Ground-state bootstrap of two planar rotors with dipole-like coupling

The angles φⱼ have period 2π, and nⱼ = −i ∂/∂φⱼ has no cut-off. H = n₁² + n₂² + V, with
  V = −4 cos φ₁ − 4 cos φ₂ − 4.5 cos(φ₁ + φ₂) − 1.5 cos(φ₁ − φ₂) − 6 cos 3φ₁ − 6 cos 3φ₂.
Bound the ground energy E₀ on both sides.

Bounds, including derived ones, are rounded outwards (lower ones down, upper ones up). Gaps come from the printed numbers.

The ground state is invariant under (φ₁, φ₂) → (−φ₁, −φ₂) and (φ₁, φ₂) → (φ₂, φ₁). For an angle θ, write i[H, θ] = 2κm with [θ, m] = i, and V′ = i[m, V]. The stationarity of m sin tθ is the recursion 2κt⟨m cos tθ m⟩ = ⟨V′ sin tθ⟩ − ½κt³⟨cos tθ⟩. For instance, at t = 1:
  θ = 3φ₁: κ = 9, m = (1/3)n₁, V′ = (8 sin φ₁ + 9 sin(φ₁ + φ₂) + 3 sin(φ₁ − φ₂) + 36 sin 3φ₁)/6
    ⟨m cos θ m⟩ = (36 + 8⟨cos 2φ₁⟩ − 54⟨cos 3φ₁⟩ + 3⟨cos(2φ₁ + φ₂)⟩ + 9⟨cos(2φ₁ − φ₂)⟩ − 8⟨cos 4φ₁⟩ − 9⟨cos(4φ₁ + φ₂)⟩ − 3⟨cos(4φ₁ − φ₂)⟩ − 36⟨cos 6φ₁⟩)/216
  θ = φ₁ + φ₂: κ = 2, m = 0.5n₁ + 0.5n₂, V′ = 2 sin φ₁ + 2 sin φ₂ + 4.5 sin(φ₁ + φ₂) + 9 sin 3φ₁ + 9 sin 3φ₂
    ⟨m cos θ m⟩ = (9 + 4⟨cos φ₁⟩ + 4⟨cos φ₂⟩ − 4⟨cos(φ₁ + φ₂)⟩ − 4⟨cos(2φ₁ + φ₂)⟩ + 18⟨cos(2φ₁ − φ₂)⟩ − 4⟨cos(φ₁ + 2φ₂)⟩ + 18⟨cos(φ₁ − 2φ₂)⟩ − 9⟨cos(2φ₁ + 2φ₂)⟩ − 18⟨cos(4φ₁ + φ₂)⟩ − 18⟨cos(φ₁ + 4φ₂)⟩)/16

For a real periodic F, H is the local energy ε = (H exp F)/exp F plus a positive form in the operators ∂ⱼ − ∂ⱼF. Take
  F = 2.4 cos φ₁ + 2.4 cos φ₂ + 0.5 cos(φ₁ + φ₂) + 0.4 cos(φ₁ − φ₂) + 0.2 cos 3φ₁ + 0.2 cos 3φ₂
  ∂₁F = −2.4 sin φ₁ − 0.5 sin(φ₁ + φ₂) − 0.4 sin(φ₁ − φ₂) − 0.6 sin 3φ₁
  ∂₂F = −2.4 sin φ₂ − 0.5 sin(φ₁ + φ₂) + 0.4 sin(φ₁ − φ₂) − 0.6 sin 3φ₂
  ε = −6.53 − 3.76 cos φ₁ − 3.76 cos φ₂ + 1.44 cos 2φ₁ − 3.5 cos(φ₁ + φ₂) − 0.7 cos(φ₁ − φ₂) + 1.44 cos 2φ₂ − 4.2 cos 3φ₁ + 0.96 cos(2φ₁ + φ₂) + 0.66 cos(2φ₁ − φ₂) + 0.96 cos(φ₁ + 2φ₂) + 0.66 cos(φ₁ − 2φ₂) − 4.2 cos 3φ₂ + 1.44 cos 4φ₁ + 0.25 cos(2φ₁ + 2φ₂) + 0.16 cos(2φ₁ − 2φ₂) + 1.44 cos 4φ₂ + 0.3 cos(4φ₁ + φ₂) + 0.24 cos(4φ₁ − φ₂) + 0.3 cos(φ₁ + 4φ₂) + 0.24 cos(φ₁ − 4φ₂) + 0.18 cos 6φ₁ + 0.18 cos 6φ₂
A sum of squares proves ε ≥ −16.35, so E₀ ≥ −16.35.

At level L, an operator O combines products of up to L of V's exponentials, and of up to L − 1 with one nⱼ. Every state has ⟨O†O⟩ ≥ 0, and the ground state is stationary and has ⟨O†[H, O]⟩ ≥ 0 too. The least and greatest ⟨H⟩ that they allow bound E₀, by exactly checked semidefinite duals. The gap is from the lower bound to the best trial energy, relative to the zero-point energy, E₀ − min V ≈ 10.2.

L | operators | lower, from ⟨O†O⟩ alone | lower | upper | gap | seconds
1 | 15 | −16.50 | −16.37 | none | 0.059 | 0.1
2 | 83 | −15.764429 | −15.7644160 | 1.31 | 7.3×10⁻⁷ | 3

Trial states give E₀ ≤ −15.7593 (a product state) and E₀ ≤ −15.7644086 (all |nⱼ| ≤ 15).

The constraints bound other means too. The last two columns are uncertified.

mean of | certified at level 2, with ⟨H⟩ ≤ the trial energy | an optimum of ⟨O†O⟩ ≥ 0 at level 1 | product state
cos(φ₁ − φ₂) | [0.89061, 0.89063] | 0.86 | 0.89
cos(φ₁ + φ₂) | [0.89730, 0.89732] | 0.87 | 0.89
cos φ₁ | [0.94547, 0.94549] | 0.92 | 0.95
cos 3φ₁ | [0.61206, 0.61208] | 0.65 | 0.61
n₁² | [2.25903, 2.25912] | 1.97 | 2.26
n₁n₂ | [0.07493, 0.07496] | 0.072 | 0 within 10⁻⁴

O = −sin φ₁ + sin φ₂ + 0.1 sin(φ₁ − φ₂) + 0.1 sin 3φ₁ − 0.1 sin 3φ₂ has zero mean, ⟨O[H, O]⟩ ≤ 0.917 and ⟨O²⟩ ≥ 0.107, so E₁ − E₀ ≤ 8.571 (diagonalization gives 8.429). Second-order perturbation theory gives −25.63, which is provably too low. The harmonic approximation min V + ½Σω, with min V ≈ −26 and ω ≈ 11.05, 11.58, gives −14.685, which is provably too high.